Energy bounds for the spin-½ Heisenberg chain with bonds from the substitution A → ABAB, B → A

An infinite chain has spins Sₙ of length ½ (ħ = 1). A bond of type A adds 0.5 Sₙ·Sₙ₊₁ to H, and one of type B adds Sₙ·Sₙ₊₁. The letters are those of the infinite word that A → ABAB, B → A generates. Bound the ground-state energy per site, e.

Bounds are rounded outwards (lower ones down, upper ones up). Gaps come from the printed bounds.

The word begins ABABAABABAABABABABAABABA. The letter counts transform by [[2, 1], [2, 0]], with leading eigenvalue 1 + √3, so A and B have frequencies √3/3 and (3 − √3)/3. Counting longer words in the substituted ones gives theirs likewise. Share each term equally among the windows of three spins that hold it. H is the sum of the windows' operators, so e is at least the mean of their lowest levels.

bonds | frequency | operator | lowest level
AA | (−3 + 2√3)/3 | 0.25 S₁·S₂ + 0.25 S₂·S₃ | −0.25
AB | (3 − √3)/3 | 0.25 S₁·S₂ + 0.5 S₂·S₃ | −(3 + 2√3)/16 ≈ −0.4040
BA | (3 − √3)/3 | 0.5 S₁·S₂ + 0.25 S₂·S₃ | −(3 + 2√3)/16 ≈ −0.4040

So e ≥ −0.3802.

On four spins equal shares give −0.3970. Shares may depend on the word, if they still add up along the chain. These optimized and rounded ones do better:

bonds | frequency | operator | lowest level
AAB | (−3 + 2√3)/3 | 0.5 S₂·S₃ + 0.5 S₃·S₄ | −0.5
ABA | (3 − √3)/3 | 0 | 0
BAA | (−3 + 2√3)/3 | 0.5 S₁·S₂ + 0.5 S₂·S₃ | −0.5
BAB | 2 − √3 | 0.5 S₁·S₂ + 0.5 S₂·S₃ + 0.5 S₃·S₄ | −(3 + 2√3)/8 ≈ −0.8080

So e ≥ −0.3713.

On five spins equal shares give −0.3703. These optimized and rounded ones do better:

bonds | frequency | operator | lowest level
AABA | (−3 + 2√3)/3 | 0.05 S₁·S₂ + 0.15 S₂·S₃ + 0.3 S₃·S₄ + 0.1 S₄·S₅ | −0.2908
ABAA | (−3 + 2√3)/3 | 0.1 S₁·S₂ + 0.3 S₂·S₃ + 0.15 S₃·S₄ + 0.05 S₄·S₅ | −0.2908
ABAB | 2 − √3 | 0.1 S₁·S₂ + 0.4 S₂·S₃ + 0.15 S₃·S₄ + 0.1 S₄·S₅ | −(11 + 2√103)/80 ≈ −0.3912
BAAB | (−3 + 2√3)/3 | 0.2 S₁·S₂ + 0.2 S₂·S₃ + 0.2 S₃·S₄ + 0.2 S₄·S₅ | −0.3856
BABA | 2 − √3 | 0.1 S₁·S₂ + 0.15 S₂·S₃ + 0.4 S₃·S₄ + 0.1 S₄·S₅ | −(11 + 2√103)/80 ≈ −0.3912

So e ≥ −0.3593.

From above, cut the chain into blocks in symmetrized ground states, so that cut bonds average to zero. For example, open blocks have ground energies −0.375 for A, −0.750 for B, −1.161 for AAB, −1.000 for ABA and −1.526 for BAB. Optimized cuts give e ≤ −0.316 for blocks of up to 2 spins, −0.329 for 4, −0.336 for 6, −0.3397 for 8, −0.3414 for 10, −0.3424 for 12 and −0.3432 for 14. With up to six, the main blocks are BABAB (34% of the spins), ABABA (30%) and BAAB (28%). After 7 substitutions A and B become blocks of 1552 and 568 spins that tile the chain with the frequencies of A and B. On them, matrix-product states of bond dimension 16 have energies of at most −535.82 and −196.18, so the mean energy over the mean length gives e ≤ −0.3452.

In the optimized lower bounds below, each window may pass to the next any operator on their common spins, which can beat the shares printed above. A gap is the distance to −0.3452, as a fraction of |e| ≈ 0.3452.

spins | words | equal shares | gap | optimized | gap | time
3 | 3 | −0.3802 | 10% | −0.3802 | 10% | 0.09 s
4 | 4 | −0.3970 | 15% | −0.3713 | 7.6% | 0.2 s
5 | 5 | −0.3703 | 7.3% | −0.359 | 4.0% | 0.3 s
6 | 6 | −0.375 | 8.6% | −0.3505 | 1.5% | 0.5 s
7 | 7 | −0.365 | 5.7% | −0.3488 | 1.0% | 0.7 s
8 | 9 | −0.366 | 6.0% | −0.3478 | 0.75% | 2 s

Hence −0.3478 ≤ e ≤ −0.3452. The lower bound comes from the optimized windows of eight spins in this table, by a separate certificate that is not printed.